Sobolev-type inequalities for a quartic-plus-sextic potential in three dimensions

(a) A particle in three dimensions has H = −∇² + V with V = r⁶ + 2r⁴ (ħ²/2m = 1). E₀ is its lowest energy. Bound E₀ from below by integrals over the classically allowed region.
(b) As in (a), with V = 2r⁶ + 2r⁴.

Bounds are rounded outwards (lower ones down, upper ones up), and integrals are rounded up. Gaps and percentages come from the rounded numbers as printed.

(a) The ground state has no node, so work among radial states. Here ∇²ψ = ψ″ + 2ψ′/r, with weight r².

On the line, a well −v binds with energy at most κ², where κ^(2p − 1) = Cₚ∫vᵖ, C₁ = 1/2, C₂ = 3/16 and C₃ = 5/36 (Keller's sharp form of Sobolev's inequality). In the variable ln r, H ≥ μ says that the well r²(μ − V) binds with κ ≤ 1/2. V increases, so for μ = V(R) it is enough that Cₚ∫r^(2p − 1)(μ − V)ᵖ dr over (0, R) is at most (1/2)^(2p − 1).

With r = Rs, μ − V = a(1 − s⁶) + b(1 − s⁴), where a = R⁶ and b = 2R⁴. Let Iₚ = ∫r^(2p − 1)(μ − V)ᵖ over (0, R).

I₁ = R²(3a/8 + b/3) = 3R⁸/8 + 2R⁶/3. At R = 0.99, with each term rounded up, that is at most 0.3461 + 0.6277 = 0.9738, within the allowed 1, so E₀ ≥ 0.99⁶ + 2·0.99⁴ > 2.862.

I₂ = R⁴(9a²/80 + 27ab/140 + b²/12) = 9R¹⁶/80 + 27R¹⁴/70 + R¹²/3. At R = 0.98, with each term rounded up, that is at most 0.0815 + 0.2907 + 0.2616 = 0.6338, within the allowed 2/3, so E₀ ≥ 0.98⁶ + 2·0.98⁴ > 2.730.

I₃ = R⁶(a³/24 + 139a²b/1320 + 5ab²/56 + 8b³/315) = R²⁴/24 + 139R²²/660 + 5R²⁰/14 + 64R¹⁸/315. At R = 0.9, with each term rounded up, that is at most 0.00333 + 0.02074 + 0.04343 + 0.0305 = 0.098, within the allowed 9/40, so E₀ ≥ 0.9⁶ + 2·0.9⁴ > 1.843.

Upper bound. The mean energy of any trial state is at least E₀. The state ψ = e^(−ar²/2) has ⟨rⁿ⁺²⟩/⟨rⁿ⟩ = (n + 3)/(2a), and kinetic energy 3a/2. So ⟨H⟩ = 3a/2 + 105/(8a³) + 15/(2a²), which has a minimum near a = 2.70, and a = 5/2 gives E₀ ≤ 15/4 + 21/25 + 6/5 = 579/100 = 5.79.

A more flexible state does better. Take ψ = (1 + 5r²/4)φ with φ = e^(−15r²/8), so that ψ′/φ = −75r³/16 − 5r/4. Averaging over the normalized φ², ⟨rⁿ⁺²⟩/⟨rⁿ⟩ = 2(n + 3)/15, so ⟨r²⟩ = 2/5, ⟨r⁴⟩ = 4/15, ⟨r⁶⟩ = 56/225, ⟨r⁸⟩ = 112/375 and ⟨r¹⁰⟩ = 2464/5625. Then
  norm = ⟨25r⁴/16 + 5r²/2 + 1⟩ = 5/12 + 1 + 1 = 29/12
  kinetic = ⟨5625r⁶/256 + 375r⁴/32 + 25r²/16⟩ = 175/32 + 25/8 + 5/8 = 295/32
  potential = ⟨25r¹⁰/16 + 45r⁸/8 + 6r⁶ + 2r⁴⟩ = 154/225 + 42/25 + 112/75 + 8/15 = 988/225
and E₀ ≤ (295/32 + 988/225)/(29/12) = 3379/600 < 5.632.

So 2.862 ≤ E₀ ≤ 5.632, a gap of 49% of the zero-point energy. Numerically (uncertified) E₀ ≈ 5.6053. On the same scale the lower bounds 2.862, 2.730 and 1.843 miss it by 49%, 51% and 67%, and the upper bounds 5.790 and 5.632 by 3.3% and 0.48%.

(b) With r = Rs, μ − V = a(1 − s⁶) + b(1 − s⁴), where a = 2R⁶ and b = 2R⁴.

I₁ = R²(3a/8 + b/3) = 3R⁸/4 + 2R⁶/3. At R = 0.95, with each term rounded up, that is at most 0.4976 + 0.4901 = 0.9877, within the allowed 1, so E₀ ≥ 2·0.95⁶ + 2·0.95⁴ > 3.099.

I₂ = R⁴(9a²/80 + 27ab/140 + b²/12) = 9R¹⁶/20 + 27R¹⁴/35 + R¹²/3. At R = 0.94, with each term rounded up, that is at most 0.1673 + 0.3245 + 0.1587 = 0.6505, within the allowed 2/3, so E₀ ≥ 2·0.94⁶ + 2·0.94⁴ > 2.941.

I₃ = R⁶(a³/24 + 139a²b/1320 + 5ab²/56 + 8b³/315) = R²⁴/3 + 139R²²/165 + 5R²⁰/7 + 64R¹⁸/315. At R = 0.89, with each term rounded up, that is at most 0.0204 + 0.0649 + 0.0695 + 0.025 = 0.1798, within the allowed 9/40, so E₀ ≥ 2·0.89⁶ + 2·0.89⁴ > 2.248.

Upper bound. The state ψ = e^(−ar²/2) has ⟨rⁿ⁺²⟩/⟨rⁿ⟩ = (n + 3)/(2a), and kinetic energy 3a/2. So ⟨H⟩ = 3a/2 + 105/(4a³) + 15/(2a²), which has a minimum near a = 3.02, and a = 3 gives E₀ ≤ 9/2 + 35/36 + 5/6 = 227/36 < 6.306.

A more flexible state does better. Take ψ = (1 + 3r²/2)φ with φ = e^(−9r²/4), so that ψ′/φ = −27r³/4 − 3r/2. Averaging over the normalized φ², ⟨rⁿ⁺²⟩/⟨rⁿ⟩ = (n + 3)/9, so ⟨r²⟩ = 1/3, ⟨r⁴⟩ = 5/27, ⟨r⁶⟩ = 35/243, ⟨r⁸⟩ = 35/243 and ⟨r¹⁰⟩ = 385/2187. Then
  norm = ⟨9r⁴/4 + 3r² + 1⟩ = 5/12 + 1 + 1 = 29/12
  kinetic = ⟨729r⁶/16 + 81r⁴/4 + 9r²/4⟩ = 105/16 + 15/4 + 3/4 = 177/16
  potential = ⟨9r¹⁰/2 + 21r⁸/2 + 8r⁶ + 2r⁴⟩ = 385/486 + 245/162 + 280/243 + 10/27 = 310/81
and E₀ ≤ (177/16 + 310/81)/(29/12) = 19297/3132 < 6.162.

So 3.099 ≤ E₀ ≤ 6.162, a gap of 50% of the zero-point energy. Numerically (uncertified) E₀ ≈ 6.1242. On the same scale the lower bounds 3.099, 2.941 and 2.248 miss it by 49%, 52% and 63%, and the upper bounds 6.306 and 6.162 by 3.0% and 0.62%.